Slowest relaxation of a stirred mixture of 4 species

N particles react by
2A ⇌ A + B, k = 6 forward, 9 back
2A ⇌ B + C, k = 4 forward, 9 back
A + B ⇌ A + C, k = 1 forward, 1 back
A + B ⇌ A + D, k = 3 forward, 2 back
A + D ⇌ 2D, k = 2 forward, 2 back
2B ⇌ B + C, k = 2 forward, 2 back
2B ⇌ C + D, k = 3 forward, 2 back
at rates k·nn′/N, or k·n(n − 1)/N for like reactants. Bound the master equation's least nonzero decay rate Δ, over all compositions, as N → ∞.

All bounds are rounded outwards (lower ones down, upper ones up). The percentage width comes from the printed bounds.

Write dp/dt = −Hp/N. Detailed balance holds at A:B:C:D = 3:2:2:3, so H is similar to a sum of positive terms hᵢⱼ, one for each pair of particles. Two particles: H = [[20,−9,0,0,0,−9,0,0], [−12,13,−1,−2,0,0,0,0], [0,−1,1,0,0,0,0,0], [0,−3,0,4,0,0,0,−4], [0,0,0,0,10,−2,−2,0], [−8,0,0,0,−4,11,0,0], [0,0,0,0,−6,0,2,0], [0,0,0,−2,0,0,0,4]] on AA,AB,AC,AD,BB,BC,CD,DD; and H = 0 on any other pair. So a pair term has norm at most 30.206.

Upper bounds. The fractions obey a′ = −14a² + 9ab − 2ad + 18bc + 2d², b′ = 10a² − 13ab + ac + 2ad − 8b² − 7bc + 4cd, c′ = 4a² + ab − ac + 5b² − 11bc − 2cd, d′ = 3ab + 3b² − 2cd − 2d². Near an equilibrium, linear observables are eigenfunctions up to an error of order 1/√N, so each nonzero eigenvalue x of the linearized dynamics is at least Δ. Among the species present, its matrix is minus the Jacobian. For absent species it is instead minus the rate matrix of one such particle in that background, which counts as lost when a reaction leaves two of them. For example, by composition A:B:C:D,
0:0:1:0 has [[1,0,0,0], [0,11,0,0], [0,0,0,0], [0,0,0,2]], x(x − 1)(x − 2)(x − 11) = 0, so Δ ≤ 1.
3:2:2:3 has [[72,−63,−36,−6], [−42,85,−1,−14], [−24,−1,31,4], [−6,−21,6,16]]/10, x(50x³ − 1020x² + 5065x − 5193) = 0, so Δ ≤ 1.386.

Lower bounds. H² sums products of pair terms that coincide (≥ 0), share one particle (T) or are disjoint (R ≥ 0). If T + tR ≥ κH for n particles and some fixed t, averaging over the n-subsets of N particles gives T + tR(n − 3)/(N − 3) ≥ κH(N − 2)/(n − 2). For large N the left side is at most H², so Δ ≥ κ/(n − 2).

Lower bounds on Δ as n grows. Knabe's version uses only the n-particle gap ε and the pair term's norm, and the other columns are κ/(n − 2):
n | largest matrix | gap ε of H ≥ | Knabe (ε − 30.206)/(n − 2) | t = 0 | t = 1 | t = 100 | seconds
3 | 19 | 1.75 | none | fails (≈ −5.2) | fails (≈ −5.2) | fails (≈ −5.2) | 0.02
4 | 34 | 2.68 | none | fails (≈ −2.5) | fails (≈ −1.8) | 0.133 | 0.03
5 | 55 | 3.684 | none | fails (≈ −1.4) | fails (≈ −0.70) | 0.856 | 0.03
7 | 119 | 5.785 | none | fails (≈ −0.36) | 0.258 | 0.980 | 0.07
10 | 285 | 8.852 | none | 0.103 | 0.784 | 0.9910 | 0.5

So 0.9910 ≤ Δ ≤ 1, a width of 0.90% of the upper bound. A worst state (uncertified) at n = 10, t = 100 has mean composition 10:≈0:90:≈0%, against 0:0:100:0% for the best equilibrium above.